Which excitation classes a density-matrix bound needs: Mg₂O, (6e, 8o)

The model geometry is linear, with these bond lengths in Å: each Mg–O 1.81. H is the Coulomb Hamiltonian of 6 electrons in the 8 natural orbitals of a ¹Ag CASSCF/def2-TZVP solution, with 13 inner orbitals (5 ag, 1 b₂g, 1 b₃g, 4 b₁u, 1 b₂u, 1 b₃u) kept full. This finite model is defined by its integrals in double precision, and its lower bounds say nothing about the continuum.

Orbitals (D2h labels; main atomic weights; outer means beyond the valence shells):
1 (b₂u), 2 (b₃u): O 2pπ
3 (ag): nonbonding σ; Mg 3s 78%, Mg 3p 18%
4 (b₁u): nonbonding σ; Mg 3s 76%, Mg 3p 20%
5 (b₂u), 6 (b₃u): partly outer O pπ
7 (b₂g), 8 (b₃g): outer O dπ

The determinant Φ with occupations |22200000⟩ lies at −474.0730 hartree. E is H's lowest singlet eigenvalue, in millihartree (mEh) from there, and −E will be called the correlation energy. If operators are sorted by whether each index is filled or empty in Φ, which classes tighten the lower bound?

Energy bounds are rounded outwards (lower ones down, upper ones up). The gaps and percentages that follow come from the printed numbers.

⟨H⟩ is linear in the one- and two-electron density matrices (the moments), so its minimum under conditions that every state obeys is a lower bound, here certified in interval arithmetic. The minimizing moments are called the optimum. With annihilators a, occupations n = a†a and their total N, ⟨B†B⟩ ≥ 0 for any linear combination B of monomials aa (D), a†a† (Q) or a†a (G). For aaa (T1) or a†aa (T2), the three-electron terms cancel in ⟨B†B + BB†⟩ ≥ 0. The moments are spin-invariant, and obey the sum rules ⟨X(N − 6)⟩ = ⟨XS_z⟩ = 0 for X = 1 or a†a.

Full CI (178 ¹Ag functions) gives a state Ψ with the leading weights |22200000⟩ 0.573, |22020000⟩ 0.394, |11201100⟩ 0.0080, |11021100⟩ 0.0055, |02202000⟩ 0.0048, |20200200⟩ 0.0048 and occupations 1.967, 1.967, 1.186, 0.814, 0.031, 0.031, 0.003, 0.003. With such a weight, Φ may lie well above the Hartree–Fock determinant, which would make relative gaps look smaller. Ψ proves E ≤ −153.257 and is numerically exact, so a lower bound's gap to that is its own slack. DQG gives E ≥ −155.58 in 0.2 s, a gap of 2.323 mEh, or 1.5% of the correlation energy.

Write o for an annihilator on the filled orbitals 1, 2 and 3, and v for one on the empty 4, 5, 6, 7 and 8. The column Φ has ⟨B†B⟩, or ⟨B†B + BB†⟩, in Φ for a monomial B on distinct spin orbitals. Moments are uncertified. Barring one class of monomials from the B of DQG gives:
class | monomials | Φ | E ≥ without it | factor on the gap
oo (D) | C(6,2) = 15 | 1 | −158.43 | ×2.23
ov (D) | 6×10 = 60 | 0 | −159.07 | ×2.50
vv (D) | C(10,2) = 45 | 0 | −159.15 | ×2.54
o†o† (Q) | C(6,2) = 15 | 0 | −158.26 | ×2.15
o†v† (Q) | 6×10 = 60 | 0 | −155.61 | ×1.01
v†v† (Q) | C(10,2) = 45 | 1 | −157.84 | ×1.97
o†o (G) | 6×6 = 36 | 0 | −256.3 | ×44.4
o†v (G) | 6×10 = 60 | 0 | −337.1 | ×79.1
v†o (G) | 10×6 = 60 | 1 | −328.9 | ×75.6
v†v (G) | 10×10 = 100 | 0 | −262.0 | ×46.8

Without vv, the optimum violates D, for example on orbitals 3, 4 [nonbonding σ], 5 [partly outer O pπ] and 8 [outer O dπ]. Take B₁ = a₄↑a₃↑ and B₂ = a₈↑a₅↑.
rounded mean of | Ψ | optimum
B₁†B₁ = n₃↑n₄↑ | 0.000 | 0.001
B₂†B₂ = n₅↑n₈↑ | 0.000 | 0.001
B₁†B₂ = a†₃↑a†₄↑a₈↑a₅↑ | 0.000 | −0.016
In the last column the cross term's size exceeds the Cauchy–Schwarz limit √(0.001×0.001) = 0.001. For B = B₁ + B₂, ⟨B†B⟩ = 0.001 + 0.001 − 2×0.016 = −0.030, against 0.000 in Ψ.

Without o†o†, the optimum violates Q, for example on orbitals 3, 4 [nonbonding σ]. Take B₁ = a†₄↑a†₄↓ and B₂ = a†₃↑a†₃↓.
rounded mean of | Ψ | optimum
B₁†B₁ = (1−n₄↑)(1−n₄↓) = 1 − n₄↑ − n₄↓ + n₄↑n₄↓ | 0.593 | 0.545
B₂†B₂ = (1−n₃↑)(1−n₃↓) = 1 − n₃↑ − n₃↓ + n₃↑n₃↓ | 0.407 | 0.367
B₁†B₂ = a₄↓a₄↑a†₃↑a†₃↓ = a†₃↑a†₃↓a₄↓a₄↑ | −0.491 | −0.475
In the last column the cross term's size exceeds the Cauchy–Schwarz limit √(0.545×0.367) = 0.447. For B = B₁ + B₂, ⟨B†B⟩ = 0.545 + 0.367 − 2×0.475 = −0.038, against 0.018 in Ψ.

Without o†v, the optimum violates G, for example on orbitals 1 [O 2pπ], 3, 4 [nonbonding σ] and 8 [outer O dπ]. Take B₁ = a†₄↑a₃↑, B₂ = a†₃↓a₄↓ and B₃ = a†₁↑a₈↑.
rounded mean of | Ψ | optimum
B₁†B₁ = n₃↑(1−n₄↑) = n₃↑ − n₃↑n₄↑ | 0.593 | 0.589
B₂†B₂ = (1−n₃↓)n₄↓ = n₄↓ − n₃↓n₄↓ | 0.407 | 0.409
B₃†B₃ = (1−n₁↑)n₈↑ = n₈↑ − n₁↑n₈↑ | 0.001 | 0.008
B₁†B₂ = a†₃↑a₄↑a†₃↓a₄↓ = a†₃↑a†₃↓a₄↓a₄↑ | −0.491 | −0.491
B₁†B₃ = a†₃↑a₄↑a†₁↑a₈↑ = −a†₁↑a†₃↑a₈↑a₄↑ | 0.001 | 0.045
B₂†B₃ = a†₄↓a₃↓a†₁↑a₈↑ = −a†₁↑a†₄↓a₈↑a₃↓ | −0.001 | 0.041
For B = B₁ + B₂ − B₃, the last column gives ⟨B†B⟩ = 0.589 + 0.409 + 0.008 − 2×0.491 − 2×0.045 − 2×0.041 = −0.148, against 0.019 in Ψ.

Now add one three-index class to DQG. An eigenvalue is the least value of a condition's mean square over B with coefficients of norm 1, here at the DQG optimum (– if above −10⁻⁵).
class | monomials | Φ | eigenvalue | E ≥ | gap closed
ooo (T1) | C(6,3) = 20 | 1 | – | −155.58 | 0%
oov (T1) | C(6,2)×10 = 150 | 0 | −0.0019 | −155.183 | 17%
ovv (T1) | 6×C(10,2) = 270 | 0 | −0.0017 | −155.145 | 19%
vvv (T1) | C(10,3) = 120 | 1 | – | −155.58 | 0%
o†oo (T2) | 6×C(6,2) = 90 | 0 | −0.00029 | −155.57 | 0.4%
o†ov (T2) | 6×6×10 = 360 | 0 | −0.0018 | −155.157 | 18%
o†vv (T2) | 6×C(10,2) = 270 | 1 | – | −155.58 | 0%
v†oo (T2) | 10×C(6,2) = 150 | 1 | – | −155.58 | 0%
v†ov (T2) | 10×6×10 = 600 | 0 | −0.0026 | −154.461 | 48%
v†vv (T2) | 10×C(10,2) = 450 | 0 | −0.00022 | −155.55 | 1.3%

Within v†ov, the DQG optimum violates T2, for example on orbitals 1, 2 [O 2pπ] and 5, 6 [partly outer O pπ]. Take B₁ = a†₆↓a₅↑a₂↑ and B₂ = a†₆↓a₆↑a₁↑ (braces are anticommutators).
rounded mean of | Ψ | DQG
{B₁†, B₁} = n₂↑n₅↑(1−n₆↓) + (1−n₂↑)(1−n₅↑)n₆↓ = n₆↓ + n₂↑n₅↑ − n₂↑n₆↓ − n₅↑n₆↓ | 0.01604 | 0.01639
{B₂†, B₂} = n₁↑n₆↑(1−n₆↓) + (1−n₁↑)(1−n₆↑)n₆↓ | 0.00824 | 0.00766
{B₁†, B₂} = [(1−n₆↓) + n₆↓]a†₂↑a†₅↑a₆↑a₁↑ = a†₂↑a†₅↑a₆↑a₁↑ | −0.01149 | −0.01245
In the last column the cross term's size exceeds the Cauchy–Schwarz limit √(0.01639×0.00766) = 0.01120. For B = 2B₁ + 3B₂, ⟨B†B + BB†⟩ = 4×0.01639 + 9×0.00766 − 12×0.01245 = −0.01490, against 0.00044 in Ψ. Alone, this 2×2 block gives E ≥ −155.42, closing 6.9% of the gap.

Two classes in the same B also bring their cross terms. The best six of the 21 pairs within T1 or T2:
pair | their separate shares | E ≥ | gap closed
o†ov with v†ov | 18% and 48% | −154.359 | 53%
v†ov with v†vv | 48% and 1.3% | −154.405 | 51%
o†vv with v†ov | 0% and 48% | −154.420 | 50%
o†ov with v†vv | 18% and 1.3% | −154.446 | 49%
o†oo with v†ov | 0.4% and 48% | −154.453 | 49%
v†ov with v†oo | 48% and 0% | −154.458 | 48%

Across o†ov and v†ov, the DQG optimum violates T2, for example on orbitals 1 [O 2pπ], 4 [nonbonding σ] and 5 [partly outer O pπ]. Take B₁ = a†₁↓a₄↓a₁↑ and B₂ = a†₄↑a₅↑a₁↑.
rounded mean of | Ψ | DQG
{B₁†, B₁} = n₁↑(1−n₁↓)n₄↓ + (1−n₁↑)n₁↓(1−n₄↓) = n₁↓ − n₁↑n₁↓ + n₁↑n₄↓ − n₁↓n₄↓ | 0.0074 | 0.0074
{B₂†, B₂} = n₁↑(1−n₄↑)n₅↑ + (1−n₁↑)n₄↑(1−n₅↑) | 0.0009 | 0.0006
{B₁†, B₂} = −[n₁↑ + (1−n₁↑)]a†₄↑a†₄↓a₅↑a₁↓ = −a†₄↑a†₄↓a₅↑a₁↓ | 0.0000 | 0.0055
In the last column the cross term's size exceeds the Cauchy–Schwarz limit √(0.0074×0.0006) = 0.0021. For B = B₁ − B₂, ⟨B†B + BB†⟩ = 0.0074 + 0.0006 − 2×0.0055 = −0.0030, against 0.0083 in Ψ. Alone, this 2×2 block gains next to nothing.

Across v†ov and v†vv, the DQG optimum violates T2, for example on orbitals 1 [O 2pπ], 4 [nonbonding σ] and 5 [partly outer O pπ]. Take B₁ = a†₅↓a₅↑a₄↑ and B₂ = a†₄↓a₅↑a₁↑.
rounded mean of | Ψ | DQG
{B₁†, B₁} = n₄↑n₅↑(1−n₅↓) + (1−n₄↑)(1−n₅↑)n₅↓ = n₅↓ + n₄↑n₅↑ − n₄↑n₅↓ − n₅↑n₅↓ | 0.0068 | 0.0060
{B₂†, B₂} = n₁↑(1−n₄↓)n₅↑ + (1−n₁↑)n₄↓(1−n₅↑) | 0.0009 | 0.0007
{B₁†, B₂} = −[n₅↑ + (1−n₅↑)]a†₄↑a†₄↓a₅↓a₁↑ = −a†₄↑a†₄↓a₅↓a₁↑ | 0.0000 | −0.0055
In the last column the cross term's size exceeds the Cauchy–Schwarz limit √(0.0060×0.0007) = 0.0020. For B = B₁ + B₂, ⟨B†B + BB†⟩ = 0.0060 + 0.0007 − 2×0.0055 = −0.0043, against 0.0077 in Ψ. Alone, this 2×2 block gains next to nothing.

From the best pair, classes are added according to the eigenvalue that they expose at the last optimum.
added | eigenvalue | spin-adapted operators | E ≥ | gap over −E | DQG gap closed | seconds
o†ov, v†ov | −0.0039 | 360 | −154.359 | 0.72% | 53% | 0.5
o†oo, o†vv | −0.0053 | 501 | −153.788 | 0.35% | 77% | 0.9
v†vv | −0.00019 | 676 | −153.653 | 0.26% | 83% | 1.2
v†oo | −0.00004 | 736 | −153.544 | 0.19% | 88% | 1.4
ooo, oov, ovv, vvv | not calculated | 960 | −153.544 | 0.19% | 88% | 1.3

With 38% of the operators, o†ov and v†ov bring 60% of what all of T1 and T2 bring.